Freezing one spin at a time: a lower bound for an eight-site piece of the triangular lattice in the Hubbard model

The sites, with one orbital each, lie on a triangular grid:

 1   2   3   4   5   6
   7           8

The nine nearest-neighbour bonds are 1–2–3–4–5–6, 1–7, 2–7, 4–8 and 5–8. The Hamiltonian is H = −t Σ hᵢⱼ + U Σ nᵢ↑nᵢ↓, where hᵢⱼ = Σσ (c†ᵢσ cⱼσ + h.c.) hops along a bond. Here t = 1 and U = 6, so energies are in units of t.

We bound E₀, the lowest energy of this finite lattice model with eight electrons, from below using only 8×8 matrices.

Bounds are rounded outwards (lower ones down, upper ones up), unless marked “about”. Gaps and percentages come from the printed numbers.

The one-electron levels are −2.406, −2.075, −0.676, −0.113, 1 (twice), 1.424 and 1.846, so eight free electrons close a shell below a gap of 1.113. Minimizing the one-body part and the interaction separately gives about −10.54. From above, the best determinant found, which breaks spin symmetry with |n↑ − n↓| up to 0.94, gives −2.332 and a Lanczos vector of spin 0 over 4900 determinants gives E₀ ≤ −3.310, a correlation energy of 0.978.

Every multiplet has a state with four electrons of each spin. Write H = H↑ + H↓, where H↑ has the up spins' one-body terms and half of the interaction. The down electrons don't move in H↑ (a Falicov–Kimball model), so its minimum is found by freezing them on four sites, raising those by 3, and filling the lowest four levels. H↓ has the same minimum. There are 70 patterns, in 50 symmetry classes, and all were bounded in interval arithmetic in <0.01 s. These are the lowest eight and the highest two. A bond is cut if just one of its ends holds a frozen electron.

frozen on | equivalent patterns | bonds cut | moving electrons there | energy ≥
{1, 2, 4, 5} | 2 | 7 | 0.55 | −2.1920
{1, 4, 5, 7} | 1 | 6 | 0.57 | −2.0507
{1, 2, 5, 8} | 2 | 6 | 0.56 | −2.0410
{1, 2, 4, 8} | 2 | 6 | 0.55 | −2.0117
{1, 2, 4, 6} | 2 | 7 | 0.48 | −1.9688
{1, 3, 5, 8} | 2 | 7 | 0.46 | −1.9335
{1, 3, 5, 7} | 1 | 7 | 0.46 | −1.9237
{1, 5, 7, 8} | 1 | 5 | 0.58 | −1.8752
{4, 5, 6, 8} | 1 | 1 | 0.89 | −0.8765
{3, 4, 5, 8} | 1 | 2 | 0.46 | −0.8460

With {1, 2, 4, 5} frozen, the filled levels are −1.104, −0.807, −0.251 and −0.030, and the next is 2.773. No pattern cuts more than its seven bonds. Before rounding, the filled levels add up to the table's first energy, so E₀ ≥ 2×(−2.1920) = −4.3840. That closes 85% of the distance from −10.54 to the upper bound and leaves 110% of the correlation energy.

Nothing yet makes the frozen and the moving electrons share one density, as the two spins do at Sᶻ = 0 in any multiplet. Adding Σ wᵢ(nᵢ↑ − nᵢ↓) to H↑ and subtracting it from H↓ leaves H unchanged, and keeps the halves mirror images. A moving electron now pays wᵢ and a frozen one −wᵢ. The table gives mean densities per spin and site for the pattern above, each rounded on its own, and tuned values of w, with w₁ = 0.

equivalent sites | frozen | moving | trial state | w
1, 7 | 1/2 | 0.46 | 0.49 | 0
2 | 1 | 0.15 | 0.51 | 0.11
3 | 0 | 0.89 | 0.51 | 0.32
4 | 1 | 0.14 | 0.49 | 0.11
5 | 1 | 0.15 | 0.51 | 0.15
6 | 0 | 0.93 | 0.51 | 0.26
8 | 0 | 0.83 | 0.49 | 0.01

lowest patterns now | bonds cut | filled levels' sum ≥ | Σw over the pattern | energy ≥
{1, 2, 4, 5} | 7 | −1.6061 | 0.37 | −1.9761
{2, 4, 5, 6} | 6 | −1.3423 | 0.63 | −1.9723
{1, 2, 4, 6} | 7 | −1.4886 | 0.48 | −1.9686
{1, 3, 4, 5} | 6 | −1.3877 | 0.58 | −1.9677
{1, 3, 6, 8} | 7 | −1.3771 | 0.59 | −1.9671
{1, 2, 3, 5} | 6 | −1.3848 | 0.58 | −1.9648

So E₀ ≥ 2×(−1.9761) = −3.9522, and the gap shrinks by 40%, to 66% of the correlation energy. For other U and electron numbers N the same steps give:

U | N | a lowest pattern at w = 0 | bonds cut | E₀ ≥ | with tuned w | E₀ ≤ (determinant)
−4 | 8 | {1, 3, 6, 8} | 7 | −21.723 | −21.300 | −19.962
0.5 | 8 | {1, 2, 4, 7} | 4 | −9.751 | −9.520 | −9.479
2 | 8 | {1, 2, 4, 5} | 7 | −7.701 | −7.052 | −6.354
4 | 8 | {1, 2, 4, 5} | 7 | −5.723 | −5.131 | −3.467
8 | 8 | {1, 2, 4, 5} | 7 | −3.480 | −3.163 | −1.751
16 | 8 | {1, 2, 4, 5} | 7 | −1.813 | −1.718 | −0.875
6 | 2 | {6} | 1 | −4.734 | −4.577 | −4.485
6 | 4 | {3, 6} | 3 | −8.411 | −7.309 | −5.967
6 | 6 | {1, 6, 8} | 5 | −7.553 | −7.084 | −5.219
6 | 10 | {2, 3, 4, 5, 8} | 3 | 4.749 | 5.483 | 6.931
6 | 12 | {2, 3, 4, 5, 6, 8} | 2 | 17.657 | 18.331 | 18.726
6 | 14 | {1, 2, 3, 4, 5, 6, 7} | 2 | 32.327 | 32.651 | 32.731